Bounds on the spin states of a ligand-centred triangle of ions of spin 1, 1/2 and 1/2

The cluster has six orbitals and eight electrons, with model parameters in eV:
- ion A: orbitals d₁ and d₂ at ε = −7; U = 6, J = 1
- ions B and C: orbital d₁ at ε = −3; U = 6
- ligand L: orbitals x and y at ε = 0; no interaction
Each atom has Σ εᵢnᵢ + U Σ nᵢ↑nᵢ↓, plus Kanamori's (U − 5J/2)nᵢnⱼ − 2J Sᵢ·Sⱼ + J(c†ᵢ↑c†ᵢ↓cⱼ↓cⱼ↑ + h.c.) for each pair of its orbitals. The hopping −t Σσ (c†ᵢσ cⱼσ + h.c.) has t = 0.6 for A(d₁)–L(x); t = −0.3 for B(d₁)–L(x) and C(d₁)–L(x); t = 0.52 for B(d₁)–L(y); t = −0.52 for C(d₁)–L(y).

E(S) is this finite model's lowest energy with total spin S, measured from −17 eV, the rounded minimum without hopping. Which spin is lowest, and how much of the Hilbert space does a proof need?

Bounds are rounded outwards (lower ones down, upper ones up, after a tiny safety margin that can shift even round values). Unless stated otherwise, differences and percentages come from the printed numbers.

Write n(s) for an atom with n electrons and spin s. The atomic multiplets used below are
- A: 1(1/2) at −7; 2(1) at −11; 2(0) at −9; 3(1/2) at −8
- B and C: 0(0) at 0; 1(1/2) at −3; 2(0) at 0
- L: 0 for any filling

Sort the states of spin S into classes by the multiplet on each atom, merging classes that differ by a symmetry of the bond pattern. If a state's parts have lengths xₖ, then ⟨H⟩ ≥ Σ fₖxₖ² − 2Σ τₖₗxₖxₗ, where fₖ is class k's atomic energy and τₖₗ, for l < k, is the norm of the hopping between two classes. So this comparison matrix's lowest eigenvalue bounds E(S) from below. H also conserves the parity of the electron count in each of {A(d₁), B(d₁), C(d₁), L(x), L(y)} and A(d₂), so each parity sector can have its own matrix, and E(S) is at least the least of their bounds. Numerically a lowest state lies in (odd, odd) for S = 0, 1 and 2. There the matrix has 15 classes for S = 0, 16 classes for S = 1 and five classes for S = 2.

class | A B C L | f | τ to earlier rows, S = 0 | τ to earlier rows, S = 1 | τ to earlier rows, S = 2 | x² at the bound, S = 1 | true weight
1 | 2(1) 1(1/2) 1(1/2) 4(0) | 0 | – | – | – | 0.844 | 0.894
2 | 2(0) 1(1/2) 1(1/2) 4(0) | 2 | – | – | no such state | 0.004 | <10⁻⁵
3 | 2(1) 2(0) 1(1/2) 3(1/2) | 3 | 0.849 to 1 | 0.849 to 1 | 0.849 to 1 | 0.088 | 0.069
4 | 3(1/2) 1(1/2) 1(1/2) 3(1/2) | 3 | 0.600 to 1, 0.600 to 2 | 0.600 to 1, 0.600 to 2 | 0.600 to 1 | 0.046 | 0.033
5 | 2(0) 2(0) 1(1/2) 3(1/2) | 5 | 0.849 to 2 | 0.849 to 2 | no such state | 0.0006 | <10⁻⁵
6 | 2(1) 2(0) 0(0) 4(0) | 6 | no such state | 0.849 to 3 | no such state | 0.002 | 0.0004
7 | 2(1) 2(0) 2(0) 2(0) | 6 | no such state | 1.04 to 3 | no such state | 0.003 | 0.002
8 | 2(1) 2(0) 2(0) 2(1) | 6 | 0.849 to 3 | 0.849 to 3 | 0.849 to 3 | 0.002 | <10⁻⁵
9 | 3(1/2) 1(1/2) 0(0) 4(0) | 6 | 0.949 to 4 | 0.949 to 4 | no such state | 0.001 | 0.0001
10 | 3(1/2) 2(0) 1(1/2) 2(0) | 6 | 0.735 to 3, 0.985 to 4, 0.424 to 5 | 0.735 to 3, 0.985 to 4, 0.424 to 5 | no such state | 0.005 | 0.0008
11 | 3(1/2) 2(0) 1(1/2) 2(1) | 6 | 0.300 to 3, 0.671 to 4, 0.520 to 5 | 0.600 to 3, 0.735 to 4, 0.520 to 5 | 0.600 to 3, 0.735 to 4 | 0.003 | 0.001
12 | 1(1/2) 2(0) 1(1/2) 4(0) | 7 | 0.735 to 3, 0.424 to 5 | 0.735 to 3, 0.424 to 5 | no such state | 0.001 | 0.00006
13 | 2(0) 2(0) 0(0) 4(0) | 8 | 0.849 to 5 | no such state | no such state | – | –
14 | 2(0) 2(0) 2(0) 2(0) | 8 | 1.04 to 5 | no such state | no such state | – | –
15 | 2(0) 2(0) 2(0) 2(1) | 8 | no such state | 0.849 to 5 | no such state | 0.00001 | <10⁻⁵
16 | 3(1/2) 2(0) 0(0) 3(1/2) | 9 | 0.600 to 9, 0.600 to 10, 0.735 to 11, 0.600 to 13 | 0.600 to 6, 0.600 to 9, 0.600 to 10, 0.735 to 11 | no such state | 0.0002 | 0.00002
17 | 3(1/2) 2(0) 2(0) 1(1/2) | 9 | 0.735 to 8, 0.794 to 10, 0.901 to 11, 0.600 to 14 | 0.600 to 7, 0.600 to 8, 0.794 to 10, 0.901 to 11, 0.424 to 15 | no such state | 0.0003 | 0.00006
18 | 1(1/2) 2(0) 2(0) 3(1/2) | 10 | 0.735 to 8, 0.735 to 12, 0.600 to 14 | 0.600 to 7, 0.600 to 8, 0.735 to 12, 0.424 to 15 | no such state | 0.00006 | <10⁻⁵

With their entries unrounded, the matrices' lowest eigenvalues are at least −0.38126, −0.41464 and −0.34455. Next, keep all states below a cut in f. Alone they give an upper bound. Keeping their coupling to the rest, whose own block is replaced by floors from its comparison matrix, gives a lower bound. For S = 1 the cuts keep 2, 4, 33, 90 and 105 of 105 states. The last row is a verified diagonalization, and the others took 0.4 s in all.

method | E(0) | E(1) | E(2)
classes by charge alone | ≥ −0.49660 | ≥ −0.49829 | ≥ −0.34581
classes by multiplet | ≥ −0.39321 | ≥ −0.42716 | ≥ −0.34581
classes by multiplet and parity | ≥ −0.38126 | ≥ −0.41464 | ≥ −0.34455
cut at 1 eV | [−0.382, 0.001] | [−0.415, 0.001] | [−0.345, 0.001]
cut at 3 eV | [−0.382, 0.001] | [−0.415, 0.001] | [−0.345, 0.001]
cut at 6 eV | [−0.35570, −0.32504] | [−0.35520, −0.32504] | [−0.34090, −0.32504]
cut at 10 eV | [−0.35033, −0.35021] | [−0.35058, −0.35056] | [−0.34090, −0.34089]
cut at 16 eV | [−0.35033, −0.35032] | [−0.35058, −0.35057] | [−0.34090, −0.34089]
all states | [−0.350321, −0.350320] | [−0.350574, −0.350573] | [−0.340899, −0.340898]

For S = 1 the multiplet bound in the sector shown misses the last row's upper end by 0.064067 eV, or 18% of |E(1)|, which measures the gain from hopping. Making the true state's couplings between classes all negative accounts for <0.1% of the unrounded slack; that part is interference around loops of classes. The ground state is a triplet, and the singlet is 0.252 to 0.254 meV higher. Given its upper bound, the rows down to the cut at 10 eV already exclude the other spins shown.

With every hopping scaled, the bound by multiplet and parity and a numerical eigenvector give these brackets.

factor | E(0) | E(1) | E(2) | width/|E(1)|
0.25 | [−0.02260, −0.02247] | [−0.02273, −0.02247] | [−0.02246, −0.02243] | 1.2%
0.5 | [−0.0914, −0.0893] | [−0.0935, −0.0894] | [−0.08903, −0.08875] | 4.6%
1.5 | [−0.910, −0.765] | [−1.058, −0.766] | [−0.738, −0.723] | 38%
2 | [−1.698, −1.314] | [−2.030, −1.319] | [−1.234, −1.200] | 54%